A correlation in the attractive lattice gas on the kagome lattice with second neighbours

The infinite kagome lattice with second neighbours has sites A, B and C in each cell (x,y). The bonds are A–B, A–B(−1,0), A–B(0,−1), A–B(−1,1), A–C, A–C(−1,0), A–C(0,−1), A–C(1,−1), B–C, B–C(1,0), B–C(0,−1), B–C(1,−1) and their translates, where a bare letter means cell 0. Each site holds n = 0 or 1 particles. The Boltzmann weight has a factor (3/2)^(nᵢnⱼ) for each bond and (1/3)^nᵢ for each site. Bound ⟨nᵢnⱼ⟩ on sites A and B, averaged over the lattice's symmetries, in any periodic Gibbs state.

Bounds are rounded outwards (lower ones down, upper ones up), and the gaps between them come from the printed numbers.

Averaging over lattice symmetries keeps a state Gibbs. In a Gibbs state any finite set of free sites has Boltzmann probabilities given its boundary (the Dobrushin–Lanford–Ruelle equations), but the boundary's distribution is unknown. So any quantity's average lies between its least and greatest conditional mean, and terms that average to zero by symmetry may be added to it first. The tables give these conditional means, with one boundary state for each distinct row of means, and in each ⟨X⟩ is the wanted average.

Let site 0 = A be free, with the boundary 1 = B, 2 = B(−1,0), 3 = B(0,−1), 4 = B(−1,1), 5 = C, 6 = C(−1,0), 7 = C(0,−1), 8 = C(1,−1). Take X = (n₀n₁ + n₀n₂ + n₀n₅ + n₀n₇)/4, Y = n₀, V = (n₁ + n₂ + n₃ + n₄ + n₅ + n₆ + n₇ + n₈)/8 and W = (n₃ + n₄ + n₆ + n₈)/4. By symmetry ⟨Y⟩ = ⟨V⟩ and ⟨Y⟩ = ⟨W⟩.
boundary | odds 0:1 | X | Y | V | W | X + (33/10)(Y − V) − (10/21)(Y − W) | X + 3(Y − V) − (5/6)(Y − W)
00000000 | 3:1 | 0 | 1/4 | 0 | 0 | 0.706 | 0.542
00000001 | 2:1 | 0 | 1/3 | 1/8 | 1/4 | 0.648 | 0.556
00000010 | 2:1 | 1/12 | 1/3 | 1/8 | 0 | 0.612 | 0.431
00000011 | 4:3 | 3/28 | 3/7 | 1/4 | 1/4 | 0.611 | 0.494
00000101 | 4:3 | 0 | 3/7 | 1/4 | 1/2 | 0.623 | 0.595
00000111 | 8:9 | 9/68 | 9/17 | 3/8 | 1/2 | 0.628 | 0.571
00001010 | 4:3 | 3/14 | 3/7 | 1/4 | 0 | 0.5995 | 0.393
00001011 | 8:9 | 9/34 | 9/17 | 3/8 | 1/4 | 0.641 | 0.495
00001111 | 16:27 | 27/86 | 27/43 | 1/2 | 1/2 | 0.675 | 0.591
00010101 | 8:9 | 0 | 9/17 | 3/8 | 3/4 | 0.615 | 0.647
00010111 | 16:27 | 27/172 | 27/43 | 1/2 | 3/4 | 0.637 | 0.642
00011111 | 32:81 | 81/226 | 81/113 | 5/8 | 3/4 | 0.677 | 0.662
00110101 | 16:27 | 0 | 27/43 | 1/2 | 1 | 0.59928 | 0.694
00110111 | 32:81 | 81/452 | 81/113 | 5/8 | 1 | 0.617 | 0.691
00111111 | 64:243 | 243/614 | 243/307 | 3/4 | 1 | 0.632 | 2557/3684
01001010 | 8:9 | 27/68 | 9/17 | 3/8 | 0 | 0.655 | 0.419
01001011 | 16:27 | 81/172 | 27/43 | 1/2 | 1/4 | 0.713 | 0.540
01001111 | 32:81 | 243/452 | 81/113 | 5/8 | 1/2 | 0.737 | 0.632
01011111 | 64:243 | 0.594 | 243/307 | 3/4 | 3/4 | 0.711 | 0.684
01111111 | 128:729 | 0.638 | 729/857 | 7/8 | 1 | 0.629 | 0.689
11001010 | 16:27 | 27/43 | 27/43 | 1/2 | 0 | 0.751 | 0.488
11001011 | 32:81 | 81/113 | 81/113 | 5/8 | 1/4 | 0.798 | 0.603
11001111 | 64:243 | 243/307 | 243/307 | 3/4 | 1/2 | 0.790 | 0.673
11011111 | 128:729 | 729/857 | 729/857 | 7/8 | 3/4 | 0.722 | 0.694
11111111 | 256:2187 | 0.8952 | 0.8952 | 1 | 1 | 0.5993 | 0.668
X + (33/10)(Y − V) − (10/21)(Y − W) is least at 00110101, so ⟨X⟩ ≥ 0.5992. X + 3(Y − V) − (5/6)(Y − W) is greatest at 00111111, so ⟨X⟩ ≤ 2557/3684.

Using every such identity gives a linear program for the boundary states' probabilities. Each row below adds one set of free sites, which replaces any that it contains. Gaps are relative to |⟨nᵢnⱼ⟩|, which is 0.663 at the last row's midpoint.
region added | unknowns | ⟨nᵢnⱼ⟩ ≥ | ⟨nᵢnⱼ⟩ ≤ | gap | time
each single site | 76 | 0.622 | 0.690 | 10% | 0.01 s
B(−1,0), A | 1,056 | 0.648 | 0.678 | 4.5% | 2 s
C(0,−1), B(−1,0), A | 720 | 0.648 | 0.678 | 4.5% | 0.3 s

In row 1, the range is [0.000, 0.896] from one region and its own symmetries alone, [0.599, 0.694] with identities between single sites and [0.606, 0.690] with those between pairs. The largest shifts, in total variation, that each neighbour alone can cause in a site's distribution sum to as much as 8×12/119 ≈ 0.807, so Dobrushin's criterion proves the Gibbs state unique. With the weight (3/2)^(nᵢnⱼ) changed to w^(nᵢnⱼ), row 1 gives [0.099, 0.136] at w = 8/7, [0.164, 0.242] at w = 5/4, [0.965, 0.975] at w = 2 and [0.998, 1.000] at w = 3.